Quenched free energy of a disordered Widom–Rowlinson chain

Two species share an infinite chain, one particle to a site, and unlike ones may not be neighbours. A step adds a site, with weight u or v for a particle of the first or second species, or w if it is empty. Steps are independently of type A with (u, v) = (1, 3), B with (u, v) = (6, 2) or C with (u, v) = (2, 6), equally likely, and w = 1 throughout. Bound γ = lim ⟨ln Z⟩/N = −βf per step.

Bounds are rounded outwards (lower ones down, upper ones up), as are the least and greatest ratios below. Gaps come from the printed numbers.

The state is the last site: empty, first or second species. From the old state (row) to the new (column), the transfer matrices are A = [1 1 3; 1 1 0; 1 0 3], B = [1 6 2; 1 6 0; 1 0 2] and C = [1 2 6; 1 2 0; 1 0 6].

By Jensen, averaging Z itself bounds γ from above: (1/3)A + (1/3)B + (1/3)C = [3 9 11; 3 9 0; 3 0 11]/3 has the characteristic polynomial 3λ³ − 23λ² + 33λ + 33 and top eigenvalue 5.0678, so γ ≤ 1.6230. Multiplying each type's matrix by some c > 0 only adds ⟨ln c⟩ to γ, but can improve this annealed bound (Morita). Annealing shifts the types' frequencies to 0.258, 0.320 and 0.422, and c = (12, 9, 7) counters that. It gives [28 80 96; 28 80 0; 28 0 96]/3, with eigenvalue 45.2551, and subtracting (1/3) ln 12 + (1/3) ln 9 + (1/3) ln 7 leaves γ ≤ 1.6030. Such weights on runs of 2 and 3 steps give 1.5984 and 1.5972. From below, ln Z is convex in the entries' logarithms, so each entry may be replaced by its geometric mean: [1 2.28943 3.30193; 1 2.28943 0; 1 0 3.30193] has eigenvalue 4.5809, and γ ≥ 1.5218.

End the product of matrices with the column e = (3, 1, 3), which doesn't change γ. A step M after the k steps W multiplies Z by a weighted mean of the ratios of WMe's components to We's, whatever came earlier. So the mean logarithms of the least and greatest ratio bound γ.
k = 0: Ae = (13, 4, 12): 4 to 13/3; Be = (15, 9, 9): 3 to 9; Ce = (23, 5, 21): 5 to 23/3. So (1/3) ln 4 + (1/3) ln 3 + (1/3) ln 5 ≤ γ ≤ (1/3) ln(13/3) + (1/3) ln 9 + (1/3) ln(23/3), or 1.364 ≤ γ ≤ 1.901.
k = 1: AAe = (53, 17, 49): 53/13 to 17/4; ABe = (51, 24, 42): 7/2 to 6; ACe = (91, 28, 86): 7 to 43/6; BAe = (61, 37, 37): 61/15 to 37/9; BBe = (87, 69, 33): 11/3 to 23/3; BCe = (95, 53, 65): 53/9 to 65/9; CAe = (93, 21, 85): 93/23 to 21/5; CBe = (87, 33, 69): 23/7 to 33/5; CCe = (159, 33, 149): 33/5 to 149/21. So 1.505 ≤ γ ≤ 1.769.
k = 2: AAAe = (217, 70, 200): 200/49 to 70/17; AABe = (201, 75, 177): 177/49 to 75/17; AACe = (377, 119, 349): 7 to 349/49; ABAe = (209, 98, 172): 49/12 to 209/51; ABBe = (255, 156, 186): 31/7 to 13/2; ABCe = (343, 148, 290): 37/6 to 145/21; ACAe = (369, 114, 348): 174/43 to 57/14; ACBe = (327, 120, 294): 147/43 to 30/7; ACCe = (639, 192, 606): 48/7 to 303/43; BAAe = (253, 155, 151): 151/37 to 155/37; BABe = (279, 195, 135): 135/37 to 195/37; BACe = (431, 259, 263): 7 to 263/37; BBAe = (357, 283, 135): 45/11 to 119/29; BBBe = (567, 501, 153): 51/11 to 167/23; BBCe = (543, 413, 225): 413/69 to 75/11; BCAe = (389, 219, 263): 263/65 to 219/53; BCBe = (423, 285, 225): 45/13 to 285/53; BCCe = (655, 357, 457): 357/53 to 457/65; CAAe = (381, 87, 347): 347/85 to 29/7; CABe = (351, 99, 303): 303/85 to 33/7; CACe = (663, 147, 607): 7 to 607/85; CBAe = (357, 135, 283): 45/11 to 119/29; CBBe = (423, 225, 285): 95/23 to 75/11; CBCe = (591, 201, 485): 67/11 to 485/69; CCAe = (645, 135, 603): 603/149 to 45/11; CCBe = (567, 153, 501): 501/149 to 51/11; CCCe = (1119, 225, 1053): 75/11 to 7.068. The unrounded ratios give 1.541 ≤ γ ≤ 1.683.

Gaps are relative to the plain annealed bound's excess over the last row's midpoint, 0.0264.
k | sequences | γ ≥ | γ ≤ | gap | time
2 | 27 | 1.541 | 1.683 | 538% | <0.01 s
3 | 81 | 1.566 | 1.644 | 295% | <0.01 s
4 | 243 | 1.579 | 1.623 | 167% | <0.01 s
5 | 729 | 1.587 | 1.611 | 91% | <0.01 s
6 | 2,187 | 1.591 | 1.605 | 53% | <0.01 s
7 | 6,561 | 1.5937 | 1.6009 | 27% | 0.03 s
8 | 19,683 | 1.5950 | 1.5990 | 15% | 0.1 s
10 | 177,147 | 1.5960 | 1.5973 | 4.9% | 1 s

The periodic chain ABC = [25 34 78; 16 28 24; 18 20 72] grows at 1.5516 per step, below γ. Long pure stretches, with eigenvalues 4.0861, 7.0593 and 7.0593, give 1.7721, above γ.